Densest packings on the bcc lattice that avoid given separations

The infinite bcc lattice consists of the integer points (x, y, z) with all three coordinates even or all odd, with metric R² = x² + y² + z². Each site has an occupation n = 0 or 1. Pairs fall into symmetry classes, and no two particles may form a pair of an excluded class.

class | R² | example | pairs per site
1 | 3 | (0,0,0) to (1,1,1) | 4
2 | 4 | (0,0,0) to (2,0,0) | 3
3 | 8 | (0,0,0) to (2,2,0) | 6
5 | 12 | (0,0,0) to (2,2,2) | 4
9 | 24 | (0,0,0) to (4,2,2) | 12

Bound the greatest density θ of this hard-core gas, over all configurations, when the excluded classes are {1, 5}, {1, 2, 5}, {1, 2, 3, 5} or {1, 2, 3, 5, 9}.

An inequality that holds in every state of a small cluster can be averaged over all the cluster's symmetry images. That makes it a linear constraint on θ = ⟨n⟩ in any configuration, periodic or not. Below, a, b, c, … are the values on a cluster's sites, in order, and brackets give the classes of their pairs.

Excluding {1, 5}.
On the pair a (0,0,0), b (1,1,1) [excluded], ⟨(1−a)(1−b)⟩ = 1 − 2θ ≥ 0. Hence θ ≤ 1/2.
On the straight row a (0,0,0), b (1,1,1), c (2,2,2) [all pairs excluded], only one particle fits, so 1 − 3θ ≥ 0. Hence θ ≤ 1/3.
With particles only where z ≡ 0 mod 3 (3-site cell, C11b order), θ = 1/3 is attained.

Excluding {1, 2, 5}.
On the tetrahedron a (0,0,0), b (2,0,0), c (1,−1,1), d (1,1,1) [all pairs excluded], only one particle fits, so 1 − 4θ ≥ 0. Hence θ ≤ 1/4.
With particles only where x + y + z ≡ 0 mod 4 (4-site cell, D0₃ order), θ = 1/4 is attained.

Excluding {1, 2, 3, 5}.
On a (0,0,0), b (2,0,0), c (0,2,0), d (2,2,0), e (1,1,1), f (0,0,2), g (2,0,2), k (0,2,2), l (2,2,2) [all pairs excluded], only one particle fits, so 1 − 9θ ≥ 0. Hence θ ≤ 1/9.
With particles only where 4x − y + 2z ≡ 0 mod 9 (9-site cell, space group R-3), θ = 1/9 is attained.

Excluding {1, 2, 3, 5, 9}.
On a (1,1,−1), b (−2,0,0), c (0,0,0), d (2,0,0), e (−2,2,0), f (0,2,0), g (2,2,0), k (1,−1,1), l (−3,1,1), m (−1,1,1), o (1,1,1), p (1,3,1), r (−2,0,2), s (0,0,2), t (2,0,2), u (−2,2,2), v (0,2,2), w (2,2,2), β (1,1,3), add these lines, whose means follow the arrows:
  3l − (b + c + d + e + f + g + m + r + s + t + u + v + w) → −10θ
  dm + gm + mt + mw − (cl + fl + ls + lv) → 0, in a further class 4, with R² = 11
  bd + eg + rt + uw − 4lo → 0, in a further class 6, with R² = 16
  bg + bt + de + dr + ew + gu + rw + tu − 2(al + kl + lp + lβ) → 0, in a further class 8, with R² = 20
Over 137 allowed states the least sum is −1, so 1 − 10θ ≥ 0. Hence θ ≤ 1/10.
With particles only where 4x + 5y − 2z ≡ 0, 5 mod 20 (20-site cell, space group P4/n), θ = 1/10 is attained.

excluded classes | sites in the largest cluster that the bound uses | upper bound | packing's density | gap relative to that density
{1, 5} | 3 | 1/3 | 1/3 | 0
{1, 2, 5} | 4 | 1/4 | 1/4 | 0
{1, 2, 3, 5} | 9 | 1/9 | 1/9 | 0
{1, 2, 3, 5, 9} | 19 | 1/10 | 1/10 | 0